Quantum energy of a crystal with the diatomic honeycomb structure at T = 1/4

An infinite planar crystal has lattice vectors (1, 1) and (−1, 2) along two unit axes at 60°, with A of mass 1 at (0, 0) and B of mass 3 at (1, 0). Each pair along a unit vector n has energy ½κ(n·(u − u′))² in its in-plane displacements, with κ = 1 at distance 1 and κ = 1 at distance √3. With ħ and Boltzmann's constant 1, bound W, the excess of the quantum over the classical mean energy per mode.

Bounds are rounded outwards (lower ones down, upper ones up), and the gaps between them come from the printed numbers.

W is the mean of g = T(y coth y − 1), y = 2√x, over the eigenvalues x = ω² of D, the matrix of force constants with each row divided by the mass of its site. As a sum of 2Tx/(x + ν²) over Matsubara frequencies ν, g(x) has derivatives of alternating sign. Since (a − b)² ≤ 2a² + 2b² for each spring, x is at most twice the highest ω² of one atom with the rest clamped, so x ≤ 9.

Site A has three springs of 1 to mass 3 and six springs of 1 to mass 1, so its own block of D has eigenvalues 9/2, 9/2 and it adds to tr D² 2×(9/2)² + 3×1/3 + 6×1 = 95/2.
Site B has six springs of 1 to mass 3 and three springs of 1 to mass 1, so its own block of D has eigenvalues 3/2, 3/2 and it adds to tr D² 2×(3/2)² + 6×1/9 + 3×1/3 = 37/6.

For k = 0, 1, …, the moments mₖ = ⟨xᵏ⟩ begin 1, 3, 161/12, 1303/18, 61973/144, 1167371/432. The means of (9 − x)xᵏ begin 6, 163/12, 1741/36, 31843/144, 126475/108.

A Gauss, Radau or Lobatto rule replaces the spectrum by a few weighted nodes with the same moments up to order K, fixing none, one or both ends of x's range as nodes. The others are the roots of a polynomial that is orthogonal under the weight which vanishes at those ends. The rule integrates a Hermite interpolant of g, whose remainder has one sign, so rules with a node at 0 give lower bounds and the others upper bounds.
K = 1: Lobatto gives (2/3) g(0) + (1/3) g(9), so W ≥ 0.416.
   Gauss gives g(3), so W ≤ 0.618.
K = 2: Radau gives (53/161) g(0) + (108/161) g(161/36), so W ≥ 0.541.
   Radau gives (432/485) g(163/72) + (53/485) g(9) ≈ 0.451 + 0.137, so W ≤ 0.588.
K = 3: Lobatto gives 0.2428 g(0) + 0.70136 g(1741/489) + 0.05588 g(9) ≈ 0 + 0.48705 + 0.06985, so W ≥ 0.556.
   Gauss, from the roots of 636x² − 4628x + 5351, gives 0.6453 g(1.442) + 0.3547 g(5.835) ≈ 0.233 + 0.340, so W ≤ 0.573.
K = 4: Radau, from the roots of 192636x² − 1658292x + 2768015, gives 0.1364 g(0) + 0.60759 g(2.2653) + 0.255964 g(6.34310) ≈ 0 + 0.30757 + 0.25837, so W ≥ 0.5659.
   Radau, from the roots of 32220x² − 204276x + 202759, gives 0.5668 g(1.232) + 0.4104 g(5.108) + 0.02281 g(9) ≈ 0.1804 + 0.3613 + 0.0285, so W ≤ 0.5702.
K = 5: Lobatto, from the roots of x² − 7.8398x + 11.633, gives 0.1114 g(0) + 0.5779 g(1.988) + 0.3001 g(5.852) + 0.01058 g(9) ≈ 0 + 0.2658 + 0.2880 + 0.0132, so W ≥ 0.5670.
   Gauss, from the roots of 1699524x³ − 18506736x² + 52629069x − 32615153, gives 0.3922 g(0.8584) + 0.4190 g(3.343) + 0.18881 g(6.6884) ≈ 0.0928 + 0.2788 + 0.1970, so W ≤ 0.5686.

Gaps are relative to the last row's midpoint, W ≈ 0.568, and some odd K are skipped.
K | W ≥ | W ≤ | gap/W
6 | 0.56788 | 0.56832 | 0.077%
7 | 0.56798 | 0.56815 | 0.030%
8 | 0.568069 | 0.568118 | 0.0086%
10 | 0.5680906 | 0.5680963 | 0.0010%
12 | 0.56809263 | 0.56809327 | 0.00011%
13 | 0.56809277 | 0.56809299 | 3.9×10⁻⁵%
These rules and 18 exact moments took 0.2 s. The Wigner–Kirkwood series begins 1 − 161/135 + 20848/8505 − 247892/42525 ≈ −3.571, with growing terms. Over a range of T, K = 8 gives:
T | W ≥ | W ≤
1 | 0.233452 | 0.233453
1/2 | 0.399485 | 0.399486
1/4 | 0.568069 | 0.568118
1/8 | 0.6810 | 0.6823
1/16 | 0.7407 | 0.7443

Taking diagonal elements on A alone, with moments 1, 9/2, 95/4, 547/4, 40055/48, 1525847/288, …, bounds its kinetic energy per coordinate: 0.516831904 ≤ ⟨p²/2m⟩ ≤ 0.516831967, where classically it is 1/8.